Temple and Lehmann bounds for the field of a Gaussian charge in the s wave

In the continuum in three dimensions, H = −½∇² + V(r) in atomic units, with V(r) = −erf(0.25r)/r. Bound the lowest level E with ℓ = 0, using N-term polynomials in r times r e^(−0.3r) or in r² times r e^(−0.035r²) as reduced radial functions. Errors are relative to the binding energy.

Bounds are rounded outwards (lower ones down, upper ones up), and Temple's parameter ρ is rounded down. Errors and the gap come from the printed numbers.

Temple's bound, E ≥ ⟨H⟩ − σ²/(ρ − ⟨H⟩) with σ² = ⟨H²⟩ − ⟨H⟩², follows from (H − E)(H − ρ) ≥ 0. It needs a ρ above ⟨H⟩ and no higher than the rest of this sector's spectrum. Interval arithmetic shows V ≥ −0.06112 − 0.000111375/sinh²(0.15r) − 0.216972 sech²(0.15r). That Pöschl–Teller potential, a constant plus ½[α²s(s − 1)/sinh²(αr) − α²b(b + 1) sech²(αr)] with α = 0.15, s = 0.99 and b = 3.92, adds ½[−α²(b − s − 2n)²] to that constant for n nodes. It therefore has its second level at −0.06112 + ½[−(0.15·0.93)²] ≈ −0.07085, so take ρ = −0.071. For reference, node counting gives −0.153632290 < E < −0.153632289. The tables give the N-term Ritz upper bound, that state's variance and Temple bound, and Lehmann's lower bound. Brackets give errors from the middle of the node count's interval.

For u = r e^(−0.3r), Hu/u = 0.3/r − 0.045 − erf(0.25r)/r. ⟨1/r⟩ = 0.3 and ⟨erf(0.25r)/r⟩ ≈ 0.1927214, so ⟨H⟩ ≈ −0.1477214. The square is 0.09/r² − 0.027/r + 0.002025 − 0.6 erf(0.25r)/r² + 0.09 erf(0.25r)/r + erf²(0.25r)/r², so ⟨H²⟩ ≈ 0.016200000 − 0.008100000 + 0.002025000 − 0.040882041 + 0.017344926 + 0.040238176 ≈ 0.02682606 and σ² ≈ 0.0050044. Temple subtracts 0.0050044/0.076721 ≈ 0.06523.
With u normalized and ru added, the matrices of 1, H and H² are S ≈ [[1, 5], [5, 33.3333]], H ≈ [[−0.147721, −0.73253], [−0.73253, −4.01161]] and G ≈ [[0.0268261, 0.0960266], [0.0960266, 0.585163]]. From the unrounded entries, Ritz's equation is λ² + 0.193243λ + 0.00672012 ≈ 0. Lehmann's bound, the best Temple bound in the span, is the root below ρ of det(G − ρH − λ(H − ρS)), here λ² − 1.02178λ − 0.181879 ≈ 0.
N | Ritz | its σ² | its Temple bound | Lehmann
1 | −0.1477 (3.9%) | 0.00500 | −0.213 (39%) | −0.213 (39%)
2 | −0.1477 (3.9%) | 0.00554 | −0.220 (43%) | −0.15461 (0.64%)
3 | −0.1515 (1.4%) | 0.00105 | −0.165 (7.4%) | −0.15440 (0.50%)
4 | −0.15333 (0.20%) | 0.000114 | −0.1548 (0.76%) | −0.15425 (0.40%)
6 | −0.153549 (0.054%) | 0.000316 | −0.1574 (2.5%) | −0.15407 (0.28%)
8 | −0.153614 (0.012%) | 0.0000299 | −0.15398 (0.23%) | −0.153682 (0.032%)
At N = 8 (1.9 s), the Ritz state's innermost 1% of probability carries 74% of σ², and its outermost 1% carries 5%.

For u = r e^(−0.035r²), Hu/u = 0.105 − 0.00245r² − erf(0.25r)/r. ⟨r²⟩ = 150/7 ≈ 21.428571 and ⟨erf(0.25r)/r⟩ ≈ 0.20503885, so ⟨H⟩ ≈ −0.15253885. The square is 0.011025 − 0.0005145r² + 0.0000060025r⁴ − 0.21 erf(0.25r)/r + 0.0049r erf(0.25r) + erf²(0.25r)/r², so ⟨H²⟩ ≈ 0.011025000 − 0.011025000 + 0.004593750 − 0.043058158 + 0.018144004 + 0.043780460 ≈ 0.02346006 and σ² ≈ 0.00019196. Temple subtracts 0.00019196/0.081539 ≈ 0.002354.
Adding r²u gives S ≈ [[1, 21.4286], [21.4286, 765.306]], H ≈ [[−0.152539, −3.32786], [−3.32786, −85.0909]] and G ≈ [[0.0234601, 0.520179], [0.520179, 12.5174]]. From the unrounded entries, Ritz's equation is λ² + 0.1934105λ + 0.006223086 ≈ 0. Lehmann's is λ² + 0.1445749λ − 0.001575975 ≈ 0.
N | Ritz | its σ² | its Temple bound | Lehmann
1 | −0.1525 (0.74%) | 0.000192 | −0.1549 (0.83%) | −0.1549 (0.83%)
2 | −0.15264 (0.65%) | 0.000203 | −0.1552 (1.0%) | −0.1548 (0.76%)
3 | −0.1535907 (0.027%) | 0.0000107 | −0.153721 (0.058%) | −0.153709 (0.050%)
4 | −0.153596 (0.024%) | 0.0000121 | −0.15375 (0.077%) | −0.153688 (0.036%)
6 | −0.15363029 (0.0013%) | 8.90×10⁻⁷ | −0.1536411 (0.0057%) | −0.1536366 (0.0028%)
8 | −0.153632139 (0.000098%) | 7.97×10⁻⁸ | −0.15363311 (0.00053%) | −0.15363271 (0.00027%)
At N = 8 (1.9 s), the Ritz state's innermost 1% of probability carries 5% of σ², and its outermost 1% carries 46%. The node count's ρ = −0.068 would take Lehmann's bound to −0.15363254 (0.00016%).

With ρ = −0.071, the tables give at best −0.15363271 ≤ E ≤ −0.153632139, a gap of 0.00037%.